Li₅¹⁴⁺ as a centred tetrahedron: a lower bound from the local energy of a combination of Slater functions

An electron moves around these fixed nuclei, with positions (x, y, z) in bohr:
  1: charge 3 at (0, 0, 0)
  2: charge 3 at (0.82, 0, 0.58)
  3: charge 3 at (0, 0.82, −0.58)
  4: charge 3 at (0, −0.82, −0.58)
  5: charge 3 at (−0.82, 0, 0.58)
E is the ground-state energy. In atomic units, without the constant repulsion between the nuclei, H = −∇²/2 + V, where V is the sum over the nuclei of −(charge)/(distance from the nucleus). Write Δ for ∇².
A variational calculation with many Gaussians gives E ≈ −16.54 (computed). The task is to prove a lower bound without a basis set.

Terms that are alike share a coefficient, and are written as sums:
  Σ is over all the nuclei
  Σ_A is over nucleus 1
  Σ_B is over nuclei 2, 3, 4 and 5
  Σ_K is over the pairs (1, 2), (1, 3), (1, 4) and (1, 5), 1.0 apart
Inside a sum, a is the electron's distance from the first nucleus and b from the second. So |∇a| = 1 and Δa = 2/a, and c = ∇a·∇b is the cosine of the angle between the directions to the two nuclei. Also r² = x² + y² + z².

For a positive function P, which may have cusps but no kink across a surface, the local energy of φ = P is
  W = Hφ/φ = V − ΔP/(2P).
For any state ψ, integration by parts gives ⟨ψ|H − W|ψ⟩ = ∫|∇ψ − ψ∇φ/φ|²/2 ≥ 0, so E ≥ inf W (Barta's inequality). If P is a linear combination of fixed functions, W ≥ a given bound is one linear constraint on the coefficients for each point, so the best bound comes from linear programs, and needs no integrals. Only a few constraints are active. Adding a multiple of f to P changes W at the rate ((V − W)f − Δf/2)/P. The sum of these rates, weighted by the active constraints' Lagrange multipliers, is the rate at which the best bound starts to change, so it gives the coefficient's sign. The exception is an f that outgrows P far away, as a negative coefficient would then make P negative. Limits are for ε → 0⁺. Where W diverges, the constraint is that its leading coefficient is not negative, and the rates are those of that coefficient. The rates use the printed coefficients. Multipliers and optimized values are only computed. The multipliers add up to 1, apart from those where W diverges, and negligible ones are left out. “Proved” means that P > 0 and W ≥ the bound were verified for all configurations by interval arithmetic on boxes, with 1/r as a coordinate far away, and with each pole bounded through its coefficient. Proved bounds are rounded down, and the gaps and their percentages come from the bounds and E as printed.

Far away, W tends to −k²/2 if P falls off as exp(−kr), so the bound can only approach E if k ≤ √(−2E) ≈ 5.75. Start with equal orbitals on all the nuclei, P = Σ(exp(−5.2a)). At a nucleus, W has a pole with coefficient 5.2/P minus the charge. For one nucleus of each kind:
  nucleus 1: P ≈ 1.022, coefficient 2.088
  nucleus 2: P ≈ 1.006, coefficient 2.169
No pole is negative, and E ≥ −22.5 is proved, which leaves a gap of 6.0 to the computed E. W is lowest at (0, 0.39, −0.28), 0.48 from nucleus 1, which is constraint (1).

Each new term comes from a scan of simple ones, with exponents and constants sized from the variational calculation. Every candidate in turn is added, with all the coefficients roughly optimized, and is set aside if that fails or makes them very large. One of the rest is picked by how close its bound comes to the computed E, with a penalty for a long formula. The other candidates shown are sampled afterwards, favouring those that gain, but leaving out any that beat it or nearly tie. Pairs of the candidates shown are tried too, though some may be skipped. A pair is kept only if it looks clearly better than those tried that include the term picked and have no tiny coefficient. The search also tries dropping a term that it added earlier. These tries are reported only when they are adopted.

Round 1. About 45 candidates are tried for a term βf, including these:
  f = Σ_K((a − b)² exp(−2.6a − 2.6b)), Δf = Σ_K((4(a − b)/a − 5.2(a − b)²/a − 4(a − b)/b − 5.2(a − b)²/b + 4(1 − c) + 13.52(1 + c)(a − b)²) exp(−2.6a − 2.6b)).
  f = Σ_K(b exp(−5.2a)), Δf = Σ_K((2/b − 10.4b/a + 27.04b − 10.4c) exp(−5.2a)). It outgrows P far away, so β ≥ 0.
  f = Σ_A(a³ exp(−5.2a)), Δf = Σ_A((12a − 41.6a² + 27.04a³) exp(−5.2a)). It outgrows P far away, so β ≥ 0.
  f = Σ_K((a + b) exp(−2.6a − 2.6b)), Δf = Σ_K((2/a − 5.2(a + b)/a + 2/b − 5.2(a + b)/b − 10.4(1 + c) + 13.52(1 + c)(a + b)) exp(−2.6a − 2.6b)). It outgrows P far away, so β ≥ 0.
  f = Σ_K(b² exp(−5.2a)), Δf = Σ_K((6 − 10.4b²/a + 27.04b² − 20.8bc) exp(−5.2a)). It outgrows P far away, so β ≥ 0.
  f = Σ_K(ab exp(−2.6a − 2.6b)), Δf = Σ_K((2a/b + 2b/a − 5.2a(2 + c) − 5.2b(2 + c) + 2c + 13.52ab(1 + c)) exp(−2.6a − 2.6b)). It outgrows P far away, so β ≥ 0.
With all the coefficients optimized again:
  f | rate at (1) | best β | bound
  Σ_K((a − b)² exp(−2.6a − 2.6b)) | −1.7 | −0.78 | −21.7
  Σ_K(b exp(−5.2a)) | 1.7 | 0.27 | −22.3
  Σ_A(a³ exp(−5.2a)) | 0.42 | 4.1 | −21.4
  Σ_K((a + b) exp(−2.6a − 2.6b)) | 5.8 | 3.1 | −18.0
  Σ_K(b² exp(−5.2a)) | 5.9 | 0.88 | −21.4
  Σ_K(ab exp(−2.6a − 2.6b)) | 2.0 | 3.6 | −19.2
Keep Σ_K((a + b) exp(−2.6a − 2.6b)), so that P = Σ(exp(−5.2a)) + β Σ_K((a + b) exp(−2.6a − 2.6b)).
With β = 3, E ≥ −18.02 is proved, which leaves a gap of 1.5.
At the optimum, the active constraint is:
  (1) (0.2, 0, 0.14), 0.24 from nucleus 1: multiplier 1

Round 2. About 45 candidates are tried for a term γf, including these:
  f = Σ_B(exp(−10a)), Δf = Σ_B((100 − 20/a) exp(−10a)).
  f = Σ_K((a + b)² exp(−2.6a − 2.6b)), Δf = Σ_K((4(a + b)/a − 5.2(a + b)²/a + 4(a + b)/b − 5.2(a + b)²/b + 4(1 + c) − 20.8(1 + c)(a + b) + 13.52(1 + c)(a + b)²) exp(−2.6a − 2.6b)). It outgrows P far away, so γ ≥ 0.
  f = Σ_A(exp(−5.2a)/(0.5 + a)), Δf = Σ_A((−10.4/(a(0.5 + a)) + 27.04/(0.5 + a) − 2/(a(0.5 + a)²) + 10.4/(0.5 + a)² + 2/(0.5 + a)³) exp(−5.2a)).
  f = Σ_K((a − b) exp(−5.2a)), Δf = Σ_K((2/a − 10.4(a − b)/a − 2/b + 10.4(c − 1) + 27.04(a − b)) exp(−5.2a)).
  f = Σ_A(a³ exp(−5.2a)). It outgrows P far away, so γ ≥ 0.
  f = Σ_B(a² exp(−10a)), Δf = Σ_B((6 − 60a + 100a²) exp(−10a)).
  f = exp(−5.2√(0.2 + r²)), Δf = (27.04r²/(0.2 + r²) + 5.2r²/((0.2 + r²)√(0.2 + r²)) − 15.6/√(0.2 + r²)) exp(−5.2√(0.2 + r²)).
With all the coefficients optimized again:
  f | rate at (1) | best γ | bound
  Σ_B(exp(−10a)) | −0.027 | no gain (meaning under about 1% of what is left to gain)
  Σ_K((a + b)² exp(−2.6a − 2.6b)) | −0.43 | no gain
  Σ_A(exp(−5.2a)/(0.5 + a)) | −0.78 | −0.13 | −17.88
  Σ_K((a − b) exp(−5.2a)) | 0.32 | 0.11 | −17.94
  Σ_A(a³ exp(−5.2a)) | −0.16 | no gain
  Σ_B(a² exp(−10a)) | −0.0091 | −10 | −17.92
  exp(−5.2√(0.2 + r²)) | 0.37 | 1.8 | −17.52
Keep exp(−5.2√(0.2 + r²)), so that P = Σ(exp(−5.2a)) + β Σ_K((a + b) exp(−2.6a − 2.6b)) + γ exp(−5.2√(0.2 + r²)).
With γ = 1.7 and β = 3, E ≥ −17.54 is proved, which leaves a gap of 1.0.
At the optimum, the active constraints are:
  (1) (0, 0.42, −0.3), 0.49 from nucleus 3: multiplier 0.61
  (2) (0.12, 0, 0.09), 0.15 from nucleus 1: multiplier 0.39

Round 3. So far k = 5.2. Try other values in P = Σ(exp(−ka)) + β Σ_K((a + b) exp(−0.5ka − 0.5kb)) + γ exp(−k√(0.2 + r²)), optimizing the coefficients for each:
  k = 4.1: −18.32
  k = 4.6: −18.01
  k = 5: −17.70
  k = 5.2: −17.52
  k = 5.4: −17.33
  k = 5.7: −17.65
Keep k = 5.4, so that P = Σ(exp(−5.4a)) + β Σ_K((a + b) exp(−2.7a − 2.7b)) + γ exp(−5.4√(0.2 + r²)).
With γ = 2.3 and β = 3.7, E ≥ −17.35 is proved, which leaves a gap of 0.81.
At the optimum, the active constraints are:
  (1) (0, 0.42, −0.3), 0.49 from nucleus 3: multiplier 0.59
  (2) (0, 0.12, −0.09), 0.15 from nucleus 1: multiplier 0.41

Round 4. About 45 candidates are tried for a term δf, including these:
  f = Σ_K(a exp(−5.4b)), Δf = Σ_K((2/a − 10.8a/b + 29.16a − 10.8c) exp(−5.4b)).
  f = Σ_K(exp(−4.32a − 1.08b)), Δf = Σ_K((−8.64/a − 2.16/b + 1.1664(17 + 8c)) exp(−4.32a − 1.08b)).
  f = Σ_A(exp(−5.4a)/(1 + a)), Δf = Σ_A((−10.8/(a(1 + a)) + 29.16/(1 + a) − 2/(a(1 + a)²) + 10.8/(1 + a)² + 2/(1 + a)³) exp(−5.4a)).
  f = Σ_K((b² − a²) exp(−10b)), Δf = Σ_K((20a²/b − 60b − 100a² + 40ac + 100b²) exp(−10b)).
  f = Σ_K((a + b)² exp(−2.7a − 2.7b)), Δf = Σ_K((4(a + b)/a − 5.4(a + b)²/a + 4(a + b)/b − 5.4(a + b)²/b + 4(1 + c) − 21.6(1 + c)(a + b) + 14.58(1 + c)(a + b)²) exp(−2.7a − 2.7b)). It outgrows P far away, so δ ≥ 0.
  f = Σ_K(ab exp(−2.7a − 2.7b)), Δf = Σ_K((2a/b + 2b/a − 5.4a(2 + c) − 5.4b(2 + c) + 2c + 14.58ab(1 + c)) exp(−2.7a − 2.7b)). It outgrows P far away, so δ ≥ 0.
With all the coefficients optimized again:
  f | rates at (1), (2) | weighted sum | best δ | bound
  Σ_K(a exp(−5.4b)) | −1.2, −0.16 | −0.77 | −0.20 | −17.18
  Σ_K(exp(−4.32a − 1.08b)) | −0.36, 2.6 | 0.85 | 2.2 | −16.82
  Σ_A(exp(−5.4a)/(1 + a)) | −0.58, 2.0 | 0.48 | 2.5 | −16.97
  Σ_K((b² − a²) exp(−10b)) | 0.26, −0.0045 | 0.15 | 0.28 | −17.30
  Σ_K((a + b)² exp(−2.7a − 2.7b)) | 0.063, −1.2 | −0.45 | no gain
  Σ_K(ab exp(−2.7a − 2.7b)) | 0.15, −0.49 | −0.11 | no gain
Keep Σ_K(exp(−4.32a − 1.08b)), so that P = Σ(exp(−5.4a)) + β Σ_K((a + b) exp(−2.7a − 2.7b)) + γ exp(−5.4√(0.2 + r²)) + δ Σ_K(exp(−4.32a − 1.08b)).
With δ = 2.3, γ = 5 and β = 12.27, E ≥ −16.83 is proved, which leaves a gap of 0.29.
At the optimum, the active constraints are:
  (1) (0.42, 0, −0.3), 0.52 from nucleus 1: multiplier 0.66
  (2) (0.12, 0, 0.08), 0.14 from nucleus 1: multiplier 0.21
  (3) (0, 0.64, −0.45), 0.22 from nucleus 3: multiplier 0.13

Round 5. About 40 candidates are tried for a term ηf, including these:
  f = Σ_A(a exp(−15a)), Δf = Σ_A((2/a − 60 + 225a) exp(−15a)).
  f = r² exp(−5.4√(0.2 + r²)), Δf = (6 + 29.16r⁴/(0.2 + r²) + 5.4r⁴/((0.2 + r²)√(0.2 + r²)) − 37.8r²/√(0.2 + r²)) exp(−5.4√(0.2 + r²)). It outgrows P far away, so on its own it needs η ≥ 0.
  f = Σ_K(exp(−2.7a − 2.7b)), Δf = Σ_K((−5.4/a − 5.4/b + 14.58(1 + c)) exp(−2.7a − 2.7b)).
  f = Σ_K(exp(−5.4a − 2.7b)), Δf = Σ_K((−10.8/a − 5.4/b + 7.29(5 + 4c)) exp(−5.4a − 2.7b)).
  f = Σ_A(exp(−15a)), Δf = Σ_A((225 − 30/a) exp(−15a)).
  f = Σ_K(b² exp(−5.4a)), Δf = Σ_K((6 − 10.8b²/a + 29.16b² − 21.6bc) exp(−5.4a)). It outgrows P far away, so on its own it needs η ≥ 0.
  f = Σ_K((a − b)² exp(−2.7a − 2.7b)), Δf = Σ_K((4(a − b)/a − 5.4(a − b)²/a − 4(a − b)/b − 5.4(a − b)²/b + 4(1 − c) + 14.58(1 + c)(a − b)²) exp(−2.7a − 2.7b)).
With all the coefficients optimized again:
  f | rates at (1), (2), (3) | weighted sum | best η | bound
  Σ_A(a exp(−15a)) | −0.0081, 0.10, −0.00035 | 0.016 | 0.57 | −16.807
  r² exp(−5.4√(0.2 + r²)) | 0.023, −0.040, −0.012 | 0.0052 | 0.85 | −16.813
  Σ_K(exp(−2.7a − 2.7b)) | −0.0516, −0.0430, 0.334 | 0.00033 | no gain
  Σ_K(exp(−5.4a − 2.7b)) | −0.081, 0.17, 0.032 | −0.014 | −0.44 | −16.813
  Σ_A(exp(−15a)) | −0.022, −0.55, −0.00054 | −0.13 | −0.065 | −16.810
  Σ_K(b² exp(−5.4a)) | −0.466, 2.05, −0.707 | 0.031 | no gain
  Σ_K((a − b)² exp(−2.7a − 2.7b)) | −0.048, 0.22, 0.079 | 0.025 | 1.3 | −16.790
Some of their pairs, including the one that looked best, as ηf + ζg:
  f | g | best η, ζ | bound
  Σ_A(exp(−15a)) | Σ_K(b² exp(−5.4a)) | −0.091, 0.11 | −16.801
  Σ_K(exp(−2.7a − 2.7b)) | Σ_A(exp(−15a)) | −0.11, −0.065 | −16.809
  Σ_K(exp(−2.7a − 2.7b)) | Σ_K((a − b)² exp(−2.7a − 2.7b)) | 0.43, 2.9 | −16.783
  r² exp(−5.4√(0.2 + r²)) | Σ_K(exp(−2.7a − 2.7b)) | 22, 3.1 | −16.722
Keep r² exp(−5.4√(0.2 + r²)) and Σ_K(exp(−2.7a − 2.7b)), so that P = Σ(exp(−5.4a)) + β Σ_K((a + b) exp(−2.7a − 2.7b)) + γ exp(−5.4√(0.2 + r²)) + δ Σ_K(exp(−4.32a − 1.08b)) + ηr² exp(−5.4√(0.2 + r²)) + ζ Σ_K(exp(−2.7a − 2.7b)).
With ζ = 3, η = 22, δ = 2.7, γ = 12.2 and β = 6.7, E ≥ −16.728 is proved, which leaves a gap of 0.19.
At the optimum, the active constraints are:
  (1) (0.42, 0, −0.3), 0.52 from nucleus 1: multiplier 0.51
  (2) (0, 0.13, 0.09), 0.16 from nucleus 1: multiplier 0.27
  (3) (0.63, 0, 0.44), 0.24 from nucleus 2: multiplier 0.13
  (4) (0, 0.6, −0.86), 0.36 from nucleus 3: multiplier 0.09

Round 6. About 30 candidates are tried for a term κf, including these:
  f = Σ_K((b − a) exp(−5.4b)), Δf = Σ_K((−2/a + 2/b − 10.8(b − a)/b + 10.8(c − 1) + 29.16(b − a)) exp(−5.4b)).
  f = Σ_A(a exp(−10a)), Δf = Σ_A((2/a − 40 + 100a) exp(−10a)).
  f = Σ_K(exp(−5.4a − 2.7b)).
  f = Σ_B(a exp(−5.4a)), Δf = Σ_B((2/a − 21.6 + 29.16a) exp(−5.4a)).
  f = Σ_K(exp(−2.7a − 5.4b)), Δf = Σ_K((−5.4/a − 10.8/b + 7.29(5 + 4c)) exp(−2.7a − 5.4b)).
  f = Σ_B(a² exp(−10a)).
  f = Σ_B(a³ exp(−5.4a)), Δf = Σ_B((12a − 43.2a² + 29.16a³) exp(−5.4a)). It outgrows P far away, so κ ≥ 0.
With all the coefficients optimized again:
  f | rates at (1), (2), (3), (4) | weighted sum | best κ | bound
  Σ_K((b − a) exp(−5.4b)) | 0.0090, −0.029, 1.3, 0.40 | 0.20 | 0.30 | −16.689
  Σ_A(a exp(−10a)) | −0.027, 0.14, −0.0079, −0.0016 | 0.023 | 0.93 | −16.704
  Σ_K(exp(−5.4a − 2.7b)) | −0.079, 0.096, 0.034, −0.027 | −0.012 | −4.0 | −16.685
  Σ_B(a exp(−5.4a)) | −0.048, −0.066, 0.32, 0.68 | 0.061 | 0.88 | −16.695
  Σ_K(exp(−2.7a − 5.4b)) | −0.027, −0.021, 0.41, −0.072 | 0.027 | 3.5 | −16.670
  Σ_B(a² exp(−10a)) | −0.0024, −0.0014, 0.064, 0.065 | 0.013 | 4.7 | −16.708
  Σ_B(a³ exp(−5.4a)) | 0.0066, −0.045, −0.12, −0.026 | −0.027 | no gain
Keep Σ_K(exp(−2.7a − 5.4b)), so that P = Σ(exp(−5.4a)) + β Σ_K((a + b) exp(−2.7a − 2.7b)) + γ exp(−5.4√(0.2 + r²)) + δ Σ_K(exp(−4.32a − 1.08b)) + ηr² exp(−5.4√(0.2 + r²)) + ζ Σ_K(exp(−2.7a − 2.7b)) + κ Σ_K(exp(−2.7a − 5.4b)).
With κ = 3.5, ζ = −0.7, η = 17, δ = 3.6, γ = 12.8 and β = 12, E ≥ −16.673 is proved, which leaves a gap of 0.13.

In all, P = Σ(exp(−5.4a)) + 12 Σ_K((a + b) exp(−2.7a − 2.7b)) + 12.8 exp(−5.4√(0.2 + r²)) + 3.6 Σ_K(exp(−4.32a − 1.08b)) + 17r² exp(−5.4√(0.2 + r²)) − 0.7 Σ_K(exp(−2.7a − 2.7b)) + 3.5 Σ_K(exp(−2.7a − 5.4b))
gives E ≥ −16.673. The gap is 0.80% of the binding energy, −E.